Bound states of a network with seven attractive vertices and two leads

The wires are AB, AI, BC, BD, BE, CF, DG, EH, FH, FI of length 1. Half-infinite leads start at D and H. A continuous ψ has the energy ∫ψ′² + Σαψ(vertex)², with α = −3 at B, D, E, F and H; α = −2 at A and C; α = 0 at G; α = 2 at I. Count the levels λ = −κ² below the continuum, and bound them.

Bounds on λ and κ are rounded outwards (lower ones down, upper ones up), and for the supersolution κ coth κℓ is rounded down and κ/sinh κℓ up. Percentages and factors come from the printed bounds, and are rounded up.

For given vertex values, named after the vertices, the least energy is approached with ψ linear on the wires and nearly constant on the leads:

B² − D² − E² + G² − H² + 4I² − 2AB − 2AI − 2BC − 2BD − 2BE − 2CF − 2DG − 2EH − 2FH − 2FI
= (G − D)² − 2(D + B/2)² − (E + B + H)² + 4(I − A/4 − F/4)² − (1/4)(A + 4B + F)² + (13/2)(B − 2C/13 + 2F/13 + 2H/13)² − (2/13)(C + 11F/2 − H)² + (9/2)(F − 4H/9)² − (8/9)H².

With five negative squares, there are exactly five negative levels.

Cutting every wire at its midpoint lowers all levels, and forcing ψ = 0 at a vertex's neighbours raises the lowest. Either way, each attractive vertex is left at the centre of a star, whose κ solves one equation.

vertex | cut star | pinned star
A, C | κ[2 tanh(κ/2)] = 2, κ ≤ 1.544 | unbound: Σ1/ℓ = 2 ≥ 2
B | κ[4 tanh(κ/2)] = 3, κ ≤ 1.307 | unbound: Σ1/ℓ = 4 ≥ 3
D, H | κ[1 + 2 tanh(κ/2)] = 3, κ ≤ 1.371 | κ[1 + 2 coth(κ)] = 3, κ ≥ 0.691
E | κ[2 tanh(κ/2)] = 3, κ ≤ 1.981 | κ[2 coth(κ)] = 3, κ ≥ 1.28
F | κ[3 tanh(κ/2)] = 3, κ ≤ 1.544 | unbound: Σ1/ℓ = 3 ≥ 3

So −3.93 ≤ λ₁ ≤ −1.63.

For given vertex values, the least energy plus κ²∫ψ² is a quadratic form. Its matrix Q has the diagonal α + κ×(leads) + Σκ coth κℓ and the off-diagonals −κ/sinh κℓ. At κ = 1.59, (κ coth κℓ, κ/sinh κℓ) is (1.727, 0.677) for ℓ = 1. Rounded down and applied to (15, 26, 23, 10, 100, 22, 4, 41, 5), Q gives

A: 1.454×15 − 0.677×(26 + 5) = 0.823
B: 3.908×26 − 0.677×(15 + 23 + 10 + 100) = 1.412
C: 1.454×23 − 0.677×(26 + 22) = 0.946
D: 2.044×10 − 0.677×(26 + 4) = 0.13
E: 0.454×100 − 0.677×(26 + 41) = 0.041
F: 2.181×22 − 0.677×(23 + 41 + 5) = 1.269
G: 1.727×4 − 0.677×10 = 0.138
H: 2.044×41 − 0.677×(100 + 22) = 1.21
I: 5.454×5 − 0.677×(15 + 22) = 2.221

Such a positive vector with no negative row (a supersolution) makes Q positive semidefinite, so λ₁ ≥ −2.5281. In general Q has one negative pivot for each level below −κ². Take the pivots from A to I.

At κ = 1.584 they are 1.45, 3.57, 1.32, 1.89, 0.294, 1.80, 1.47, 0.060, 0.466, and at 1.583 the negative one is I's −1.4, so −2.5091 ≤ λ₁ ≤ −2.5058.
At κ = 1.164 they are 0.831, 1.88, 0.486, 0.406, −1.61, 0.324, 0.621, 0.884, 0.065, and at 1.163 the negative ones are E's −1.6 and I's −0.077, so −1.3549 ≤ λ₂ ≤ −1.3525.
At κ = 1.087 they are 0.732, 1.53, 0.284, −0.333, 2.56, −0.215, 0.759, 0.273, 0.342, and at 1.086 the negative ones are D's −0.35, F's −0.22 and I's −0.35, so −1.1816 ≤ λ₃ ≤ −1.1793.
At κ = 0.805 they are 0.414, −0.124, 6.94, 0.609, −0.445, −0.461, 6.48, 0.368, 0.034, and at 0.804 the negative ones are B's −0.13, E's −0.45, F's −0.47 and I's −0.098, so −0.6481 ≤ λ₄ ≤ −0.6464.
At κ = 0.353 they are 0.082, −10.5, 0.174, −0.521, −0.871, −4.52, 3.12, 1.04, 0.0060, and at 0.352 the negative ones are B's −11, D's −0.52, E's −0.87, F's −4.6 and I's −0.016, so −0.12461 ≤ λ₅ ≤ −0.12390.

Against those upper bounds, κ² of the deepest cut stars overstates the binding energies by at most 57%, 77%, a factor of 2.1, a factor of 3.7 and a factor of 16, and the supersolution, with κ set just above the numerical ground state's, overstates the first by at most 0.89%.

With R the inverse of the zero-energy form's matrix, changing one α by −1/Rᵥᵥ makes that form singular, and a level passes through zero.

vertex | α | Rᵥᵥ | the count becomes
A | −2 | −4 | 4 for α ≥ −7/4
B | −3 | 0 | 5 for every α
C | −2 | −17/8 | 4 for α ≥ −26/17 ≈ −1.53
D | −3 | −1/2 | 4 for α ≥ −1
E | −3 | −9/8 | 4 for α ≥ −19/9 ≈ −2.11
F | −3 | 0 | 5 for every α
G | 0 | 1/2 | 6 for α < −2
H | −3 | −9/8 | 4 for α ≥ −19/9 ≈ −2.11
I | 2 | 0 | 5 for every α